A moment hierarchy for spins 5/2 on a polyhedron of 6 triangles, 6 pentagons and 2 hexagons

All 18 sites have spin s = 5/2. H = Σ J Sᵢ·Sⱼ over 30 bonds:
J = 1 on the path 1–2–…–18, 1–5, 1–13, 2–11, 3–8, 4–6, 5–13, 6–18, 7–18, 9–17, 10–15, 12–14, 14–16, 16–18
It has 1.0×10¹⁴ states and 12 site symmetries. Enclose its ground-state energy E₀.

Bounds are rounded outwards (lower ones down, upper ones up). Gaps and percentages come from the printed bounds.

Luttinger–Tisza. As a matrix, J + diag(μ) ⪰ 0 for μ = 1.62 on {1,4,7,12,15,17}, 2.62 on {2,3,8,9,10,11} and 2 on {5,6,13,14,16,18}. Then H + ½Σ μSᵢ² is a sum of squares, and E₀ ≥ −½Σ μ s(s+1) = −½(6×1.62×8.75 + 6×2.62×8.75 + 6×2×8.75) ≥ −163.80. With s² instead, unentangled states have ⟨H⟩ ≥ −117.00.

Or split H into solvable pieces and their symmetry images, and add up the minima. S(A) sums the spins on the sites A:
  0.5 S(1,5,13)² ≥ 0.5×(1/2)×(3/2) = 0.375; likewise S(4,5,6)², S(6,7,18)², S(12,13,14)², S(14,15,16)² and S(16,17,18)²
  0.5 S₂·S(1,3) ≥ −0.5×(5/2)×(5 + 1) = −7.5 [12 images]
Pairs in several pieces get their full J: 2×0.5 = 1 on 1–2, 2–3 (and pairs equivalent by symmetry). Subtract the squares' s(s+1) terms, 9×8.75 = 78.75. So E₀ ≥ 6×0.375 − 12×7.5 − 78.75 = −166.5. Luttinger–Tisza's optimum would make 0.5 S₂·S(1,3) ≈ −7.68, below its minimum.

Matrix-product states of spin 0 keeping 10, 30, 100 and 300 multiplets (78 s) certify E₀ ≤ −129.20, −132.36, −134.09 and −134.66. From below, minimize ⟨H⟩ over moments that obey ⟨O†O⟩ ≥ 0 for O in a growing span of operators, and two commutator conditions that any ground state meets. Quadratics are Sᵢ·Sⱼ, Sᵢ×Sⱼ and the symmetric traceless tensors SᵢᵃSⱼᵇ (also with i = j). Gaps are relative to the best trial energy, −134.66:
  the identity and the 18 spins, which is Luttinger–Tisza with the best μ (19 moments, <0.1 s): E₀ ≥ −163.70, gap 22%
  + quadratics on the 30 bonds (200 moments, <0.1 s): E₀ ≥ −141.10, gap 4.8%
  + quadratics on 84 pairs within distance 2 (780 moments, 0.9 s): E₀ ≥ −139.93, gap 3.9%
  + quadratics on all 153 pairs (1080 moments, 4 s): E₀ ≥ −139.16, gap 3.3%
  + ⟨[H, Sᵢ·Sⱼ×Sₖ]⟩ = 0 (1080 moments, 3 s): E₀ ≥ −138.95, gap 3.2%
  + ⟨[O†, [H, O]]⟩ ≥ 0 (1080 moments, 13 s): E₀ ≥ −138.39, gap 2.8%
  + Sᵢ(Sⱼ·Sₖ) and Sᵢ·Sⱼ×Sₖ on connected sites (3654 moments, 33 s): E₀ ≥ −136.78, gap 1.6%
So −7.599 ≤ E₀/18 ≤ −7.481. Entanglement gains at least −117 + 134.66 = 17.66, and the enclosure's width, 2.12, is 12% of that.

The quadratics gain 24.54 in reaching −139.16. That bound falls to −142.08 (12% of the gain lost) without Sᵢ·Sⱼ, falls to −159.74 (84% of the gain lost) without Sᵢ×Sⱼ and falls to −139.23 (under 1% of the gain lost) without the tensors.

Uncertified mean ⟨Sᵢ·Sⱼ⟩ in the last relaxation (trial state in brackets), for 72 of the 153 pairs:
  distance 1: −6.62 (−6.52) on 6 pairs like 1–2, −2.84 (−2.82) on 12 pairs like 1–5, −5.86 (−5.85) on 6 pairs like 2–3, −4.63 (−4.44) on 6 pairs like 5–6
  distance 2: 3.87 (3.83) on 12 pairs like 1–3, −3.48 (−3.27) on 6 pairs like 1–4, 3.91 (3.46) on 12 pairs like 1–6
  distance 3: −0.46 (−0.10) on 6 pairs like 1–7
  distance 4: 0.08 (0.58) on 6 pairs like 1–9
The pieces' gap of 24% arises as the trial state's unrounded correlations give 0.5 S(1,5,13)² ≈ 3.1 against 0.375 and 0.5 S₂·S(1,3) ≈ −6.2 against −7.5.

With ⟨H⟩ at most the trial energy, quadratics and commutators certify that in any ground state ⟨Sᵢ·Sⱼ⟩, averaged over the 12 pairs like 1–5, is in [−4.37, −1.09], out of [−8.75, 6.25]. Likewise S(S+1) ≤ 32, so the total spin is at most 5.